Lower bounds from smaller clusters, for charges (−2, −1, +2, −1, +2) of masses (10, 3, 1.5, 1.5, 1) in a plane

Five point charges move in a continuous plane, with H = Σ pᵢ²/2mᵢ + Σᵢ<ⱼ qᵢqⱼ/rᵢⱼ and ħ = 1. Particles 1 to 5 have charges −2, −1, +2, −1, +2 and masses 10, 3, 1.5, 1.5, 1. E is the bottom of the spectrum, at zero total momentum. Labels such as 13 name groups of particles. Bound E by splitting H.

Bounds are rounded outwards (lower ones down, upper ones up), with each ν in the sums over pairs rounded down. Gaps, and percentages of them, come from the printed numbers.

If H is split into pieces, E is at least the sum of their ground energies. An attraction −g/r with kinetic energy νk²/2, where the momentum k is conjugate to the separation, has the ground energy −2g²/ν. An isolated pair has ν = 1/mᵢ + 1/mⱼ:
attracting pairs | g | ν | energy alone
13 | 4 | 23/30 | −41.74
15 | 4 | 1.1 | −29.09
23 | 2 | 1 | −8
25 | 2 | 4/3 | −6
34 | 2 | 4/3 | −6
45 | 2 | 5/3 | −4.8

Drop the repulsions (12, 14, 24, 35) and divide each particle's kinetic energy equally among its attractions. Rounded down, the pairs get ν₁₃ = 0.2722; ν₁₅ = 0.3833; ν₂₃ = 7/18; ν₂₅ = 0.5; ν₃₄ = 5/9; ν₄₅ = 2/3, so E ≥ −2[16/0.2722 + 16/0.3833 + 4/(7/18) + 4/0.5 + 4/(5/9) + 4/(2/3)] ≥ −264.02. Better, particle 1 gives 0.67 to 13 and 0.33 to 15; 2 gives 0.91 to 23 and 0.09 to 25; 3 gives 0.94 to 13 and 0.06 to 23; 4 gives 0.52 to 34 and 0.48 to 45; 5 gives 0.66 to 15, 0.32 to 25 and 0.02 to 45. Then ν₁₃ = 0.6936; ν₁₅ = 0.693; ν₂₃ = 0.3433; ν₂₅ = 0.35; ν₃₄ = 0.3466; ν₄₅ = 0.34, and E ≥ −2[16/0.6936 + 16/0.693 + 4/0.3433 + 4/0.35 + 4/0.3466 + 4/0.34] ≥ −185.09.

At zero total momentum p₁ can be eliminated, and any combination Σcₙpₙ with cⱼ − cᵢ = 1 (and c₁ = 0) is conjugate to the separation of i and j. A semidefinite program picks
k₁₃ = 0.273p₂ + p₃ + 0.267p₄ + 0.126p₅, ν₁₃ = 0.672
k₁₅ = 0.206p₂ + 0.075p₃ + 0.216p₄ + p₅, ν₁₅ = 0.868
k₂₃ = −0.656p₂ + 0.344p₃ − 0.029p₄ − 0.103p₅, ν₂₃ = 0.488
k₂₅ = −0.498p₂ − 0.056p₃ + 0.012p₄ + 0.502p₅, ν₂₅ = 0.546
k₃₄ = 0.016p₂ − 0.214p₃ + 0.786p₄ + 0.068p₅, ν₃₄ = 0.621
k₄₅ = 0.004p₂ − 0.036p₃ − 0.665p₄ + 0.335p₅, ν₄₅ = 0.663
To three decimals, Σνk² is 0.433p₂² + 0.766p₃² + 0.766p₄² + 1.099p₅² + 0.199p₂·p₃ + 0.199p₂·p₄ + 0.2p₂·p₅ + 0.199p₃·p₄ + 0.2p₃·p₅ + 0.201p₄·p₅, and twice the kinetic energy is 0.433p₂² + 0.767p₃² + 0.767p₄² + 1.1p₅² + 0.2p₂·p₃ + 0.2p₂·p₄ + 0.2p₂·p₅ + 0.2p₃·p₄ + 0.2p₃·p₅ + 0.2p₄·p₅. Unrounded, the latter minus the former is positive semidefinite. So E ≥ −2[16/0.672 + 16/0.868 + 4/0.488 + 4/0.546 + 4/0.621 + 4/0.663] ≥ −140.48.

A triple can also keep part of a repulsion. Each takes a positive part of the kinetic form, which fixes its three ν (rounded here, with their shares of the isolated values; the rest of each is spent in triples that lack that pair). Its energy is at least inf (hφ)/φ for its Hamiltonian h and any φ > 0 (Barta). Here log φ is a polynomial of 255 terms in compactified distances, and Bernstein expansions verify the infimum. With optimized shares:
135: potential −2.4/r₁₃ − 3.16/r₁₅ + 3.32/r₃₅, with ν₁₃ = 0.4187 (55%), ν₁₅ = 0.7054 (64%), ν₃₅ = 0.7523 (45%). Its pair 15 alone would have −28.31, and the triple is above −28.735.
235: potential −0.38/r₂₃ − 0.54/r₂₅ + 0.56/r₃₅, with ν₂₃ = 0.1341 (13%), ν₂₅ = 0.2134 (16%), ν₃₅ = 0.0167 (1.0%). Its pair 25 alone would have −2.733, and the triple is above −2.776.
123: potential −0.84/r₁₃ − 1.62/r₂₃ + 1.4/r₁₂, with ν₁₃ = 0.1791 (23%), ν₂₃ = 0.5297 (53%), ν₁₂ = 0.1236 (29%). Its pair 23 alone would have −9.909, and the triple is above −10.073.
134: potential −0.76/r₁₃ − 1.84/r₃₄ + 1.42/r₁₄, with ν₁₃ = 0.1610 (21%), ν₃₄ = 0.7472 (56%), ν₁₄ = 0.2681 (35%). Its pair 34 alone would have −9.062, and the triple is above −9.240.
345: potential −0.16/r₃₄ − 0.14/r₄₅ + 0.12/r₃₅, with ν₃₄ = 0.09024 (6.8%), ν₄₅ = 0.08783 (5.3%), ν₃₅ = 0.00312 (0.19%). Its pair 34 alone would have −0.567, and the triple is above −0.808, by a smaller φ of 71 terms.
125: potential −0.48/r₁₅ − 0.78/r₂₅ + 0.6/r₁₂, with ν₁₅ = 0.1656 (15%), ν₂₅ = 0.3178 (24%), ν₁₂ = 0.0378 (8.7%). Its pair 25 alone would have −3.829, and the triple is above −4.320.
145: potential −0.36/r₁₅ − 0.84/r₄₅ + 0.58/r₁₄, with ν₁₅ = 0.1149 (10%), ν₄₅ = 0.4077 (24%), ν₁₄ = 0.1073 (14%). Its pair 45 alone would have −3.461, and the triple is above −3.542.
245: potential −0.68/r₂₅ − 1.02/r₄₅ + 1/r₂₄, with ν₂₅ = 0.2464 (18%), ν₄₅ = 0.4664 (28%), ν₂₄ = 0.0934 (9.3%). Its pair 45 alone would have −4.461, and the triple is above −4.533.
No attraction goes to 234. So E ≥ −28.735 − 2.776 − 10.073 − 9.240 − 0.808 − 4.320 − 3.542 − 4.533 ≥ −64.03.

From above, 300 correlated Gaussians give E ≤ −52.68, in ball arithmetic. Relative to that energy:
pieces | E ≥ | gap | seconds
pairs, equal shares | −264.02 | 401% | –
pairs, tuned shares | −185.09 | 251% | –
pairs, mixed momenta | −140.48 | 167% | 0.06
triples | −64.03 | 22% | 450
Thus −64.03 ≤ E ≤ −52.68, from the row for triples. Triples close 87% of the gap that pairs leave.

The rest is uncertified. The triples' own trial energies add up to −62.96, so up to about 9.4% of their gap comes from bounding them, and the rest from the splitting. With the repulsions dropped, the best triples would give about −134. In the Gaussian state the repulsion is 10.2 (12), 7.46 (14), 3.11 (24) and 21.2 (35), or 48% of the pairs' gap of 87.80. Each triple's mean in that state exceeds its bound. The last column is the loss, relative to |E|, of the best splitting without that triple and its copies.
triple | mean | excess, over all copies | loss without it
135 | −26.443 | 2.292 | 33%
235 | −1.110 | 1.666 | 1.0%
123 | −8.477 | 1.596 | 12%
134 | −7.910 | 1.330 | 7.7%
345 | −0.305 | 0.503 | under 0.5%
125 | −3.024 | 1.296 | 2.0%
145 | −2.531 | 1.011 | 1.4%
245 | −2.881 | 1.652 | 2.5%

The relaxations' optimal ⟨1/r⟩, beside the Gaussian state's:
pairs | coupling | pairs' optimum | triples' optimum | Gaussians
12 | +2 | dropped | 4.3 | 5.08
13 | −4 | 23.8 | 15 | 18.5
14 | +2 | dropped | 3.5 | 3.73
15 | −4 | 18.4 | 11 | 8.15
23 | −2 | 16.4 | 8.4 | 5.81
24 | +1 | dropped | 2.6 | 3.11
25 | −2 | 14.7 | 7.7 | 6.03
34 | −2 | 12.9 | 6.6 | 4.05
35 | +4 | dropped | 3.4 | 5.30
45 | −2 | 12.1 | 6.1 | 4.36